Completing the square for H₇⁶⁺ as a centred trigonal prism

Nucleus 1 (charge 1) is at (0,0,0); nuclei 2–4 (charge 1) are at height z = 1.2, 0.9 from the z axis, at azimuths 0°, 120° and 240°; nuclei 5–7 (charge 1) are at height z = −1.2, 0.9 from the z axis, at azimuths 0°, 120° and 240°. They are held fixed. An electron in ℝ³, at distances r₁, …, r₇ from them, has H = −½Δ − 1/r₁ − … − 1/r₇ in atomic units. We bound its ground energy E from below by an inequality that holds point by point.

Bounds are rounded outwards (lower ones down, upper ones up). Gaps, and the percentages of them closed, come from the printed numbers.

For any real vector field F, ‖∇ψ + Fψ‖² ≥ 0 shows that E is at least the infimum of W = V + ½div F − ½|F|², V being H's potential. With unit vectors uᵢ pointing away from the nuclei, div uᵢ = 2/rᵢ. So F = u₁ + u₂ + u₃ + u₄ + u₅ + u₆ + u₇ cancels V exactly, but reaches |F| = 7 far away and proves only E ≥ −24.5.

The point group D₃h makes the sites within {2–7} equivalent. The distances are
site | to 1 | to 2 | to 3 | to 4 | to 5 | to 6 | to 7
1 | 0 | 1.5 | 1.5 | 1.5 | 1.5 | 1.5 | 1.5
2 | 1.5 | 0 | 1.56 | 1.56 | 2.4 | 2.86 | 2.86

Keep those cusps but let F = Σ fᵢuᵢ weaken with tᵢ = rᵢ/(rᵢ + 1.5). Then V + ½div F = Σ [(fᵢ − Zᵢ)/rᵢ + ½uᵢ·∇fᵢ], Zᵢ being the charges. Tuning the coefficients, and then searching among round ones nearby, gives
f₁ = 1 + t₁² + 2.5t₁(t₂+t₃+t₄+t₅+t₆+t₇),
f₂ = 1 − 2.5t₂ − 3.5t₂² + 2t₂t₁ − 0.5t₂t₅ + 0.5t₂(t₆+t₇),
and the others by symmetry. Far away every t is 1, so Σ fᵢ = 17 + 6×(−2.5) = 2 and W = −2. At some nearer points, in floating point, with W from the two rounded columns before it:
point | all tᵢ | all fᵢ | V + ½div F | ½F² | W
midway 1–2 | 0.33 0.33 0.47 0.47 0.55 0.59 0.59 | 3.62 0.10 −0.51 −0.51 −0.92 −1.20 −1.20 | −4.120 | 0.276 | −4.396
midway 2–3 | 0.46 0.34 0.34 0.47 0.63 0.63 0.65 | 4.74 0.16 0.16 −0.39 −1.22 −1.22 −1.42 | −3.861 | 0.553 | −4.414
midway 2–5 | 0.38 0.44 0.57 0.57 0.44 0.57 0.57 | 4.10 −0.32 −0.99 −0.99 −0.32 −0.99 −0.99 | −3.491 | 0.944 | −4.435
midway 2–6 | 0.23 0.49 0.49 0.55 0.49 0.49 0.55 | 2.81 −0.70 −0.70 −1.04 −0.70 −0.70 −1.04 | −3.735 | 0.787 | −4.522
1.5 beyond 2, seen from the centroid | 0.67 0.50 0.64 0.64 0.71 0.74 0.74 | 8.07 −0.27 −0.95 −0.95 −1.33 −1.61 −1.61 | −1.895 | 1.586 | −3.481
At a nucleus W stays finite, but can depend on the direction of approach: −4.05 at 1 and −4.07 ± 0.32 at 2. The lowest value that a search finds is −4.585, at the distances 0.74, 2.0, 1.5, 1.5, 2.0, 1.5, 1.5 from the nuclei. Points prove nothing between them, so interval arithmetic covers space, up to symmetry, with about 100000 boxes, and proves W ≥ −4.59 in all of them and beyond. Hence E ≥ −4.59.

W is concave in the coefficients, so tuning them is a convex problem. The proved floors below come from unrounded coefficients, tuned with a penalty on their size and a margin far away to spare boxes; the last column is the optimum without those, on sample points and uncertified. If ten million boxes give no proof, the penalty is raised, and the table counts only the last try. Gaps are measured from the top of −4.3925 ≤ E ≤ −4.3911, which 18 Sturmian shells give in 2.7 s.
terms in fᵢ | coefficients | E ≥ | gap/(−E) | boxes | time | optimum
tᵢ | 2 | −5.94 | 35% | 1000 | 0.4 s | −5.92
up to tᵢ² | 4 | −5.34 | 22% | 50000 | 0.4 s | −5.31
up to tᵢ⁴ | 8 | −4.77 | 8.6% | 200000 | 0.8 s | −4.74
up to tᵢ², tᵢtⱼ | 9 | −4.476 | 1.9% | 800000 | 4.6 s | −4.469
up to tᵢ³, tᵢtⱼ | 11 | −4.464 | 1.7% | 2000000 | 8.9 s | −4.462
up to tᵢ⁴, tᵢtⱼ, tᵢ²tⱼ, tᵢtⱼ² | 23 | −4.415 | 0.54% | 3000000 | 19 s | −4.406

From the optimum −5.31, two more powers of tᵢ close 62% of the gap, and the products tᵢtⱼ instead close 92%. Leaving out one product and its symmetric partners lowers the optimum −4.469 to −4.603 for t₁t₂ (1.5 apart) and −4.489 for t₂t₆ (2.86 apart), but widens the fourth row's optimal gap by under a fifth for t₂t₃ (1.56 apart) or t₂t₅ (2.4 apart).